Gap of a frustration-free condensate with 3 modes

N bosons with annihilators a, b, c have the Hamiltonian H/N, where H = 3B₁†B₁ + B₂†B₂ and
B₁ = a² − ac
B₂ = ab − ac
Bound the least nonzero level Δ as N → ∞.

All bounds are rounded outwards (lower ones down, upper ones up). The percentage width comes from the printed bounds.

H is a sum of positive terms hᵢⱼ, one for each pair of particles. On monomials in the creation operators it acts by differentiation, and is an integer matrix. Two particles: H = [[6,0,−3], [0,1,−1], [−6,−1,4]] on a²,ab,ac; and H = 0 on any other pair. So a pair term has norm at most 9.406.

Upper bounds. A condensate φ on which every B vanishes has zero energy. Move one boson to an eigenvector of the weighted sum of ∇B∇Bᵀ/|φ|². That state is an eigenstate of H/N up to an error of order 1/√N, so each nonzero eigenvalue x is at least Δ. A search for condensates with low x gave these examples. By amplitudes a:b:c,
0:1:0 has [[1,0,0], [0,0,0], [0,0,0]], x²(x − 1) = 0, so Δ ≤ 1.
0:0:1 has [[4,0,0], [0,0,0], [0,0,0]], x²(x − 4) = 0, so Δ ≤ 4.
0:3:1 has [[7,0,0], [0,0,0], [0,0,0]]/10, x²(10x − 7) = 0, so Δ ≤ 7/10.
1:1:1 has [[3,0,−3], [0,1,−1], [−3,−1,4]]/3, x(3x² − 8x + 3) = 0, so Δ ≤ (4 − √7)/3 ≤ 0.4515.

Lower bounds. H² sums products of pair terms that coincide (≥ 0), share one particle (T) or are disjoint (R ≥ 0). If T + tR ≥ κH for n particles and some fixed t, averaging over the n-subsets of N particles gives T + tR(n − 3)/(N − 3) ≥ κH(N − 2)/(n − 2). For large N the left side is at most H², so Δ ≥ κ/(n − 2). For n = 3, κ is the least generalized eigenvalue away from the zero mode. On the class of connected states on which H acts:
a³,a²b,a²c,ab²,abc,ac²: H = [[18,0,−6,0,0,0], [0,8,−2,0,−3,0], [−18,−2,14,0,0,−6], [0,0,0,2,−1,0], [0,−6,0,−2,5,−2], [0,0,−6,0,−1,8]], T = [[270,6,−132,0,0,36], [18,28,−34,0,−9,18], [−396,−34,220,0,9,−72], [0,0,0,2,−2,2], [0,−18,18,−4,10,−16], [108,18,−72,2,−8,32]], 8κ⁵ − 200κ⁴ + 1088κ³ − 1611κ² + 459κ + 27 = 0, κ = −0.04982
That proves nothing.

Lower bounds on Δ as n grows. Knabe's version uses only the n-particle gap ε and the pair term's norm, and the other columns are κ/(n − 2):
n | largest matrix | gap ε of H ≥ | Knabe (ε − 9.406)/(n − 2) | t = 0 | t = 1 | t = 100 | seconds
3 | 6 | 1.771 | none | fails (≈ −0.050) | fails (≈ −0.050) | fails (≈ −0.050) | 0.01
4 | 10 | 1.963 | none | fails (≈ −0.033) | fails (≈ −0.019) | 0.0569 | 0.01
5 | 15 | 2.17 | none | fails (≈ −0.021) | 0.00651 | 0.144 | 0.01
7 | 28 | 2.634 | none | fails (≈ −0.0046) | 0.0503 | 0.278 | 0.02
10 | 55 | 3.468 | none | 0.00995 | 0.107 | 0.391 | 0.03
15 | 120 | 5.232 | none | 0.0240 | 0.191 | 0.4421 | 0.1
25 | 325 | 9.689 | 0.0123 | 0.0388 | 0.320 | 0.4496 | 0.8

So 0.4496 ≤ Δ ≤ 0.4515, a width of 0.42% of the upper bound. A worst state (uncertified) at n = 25, t = 100 has mean composition 33:35:32%, against 33:33:33% (100% in all before rounding) for the best condensate above.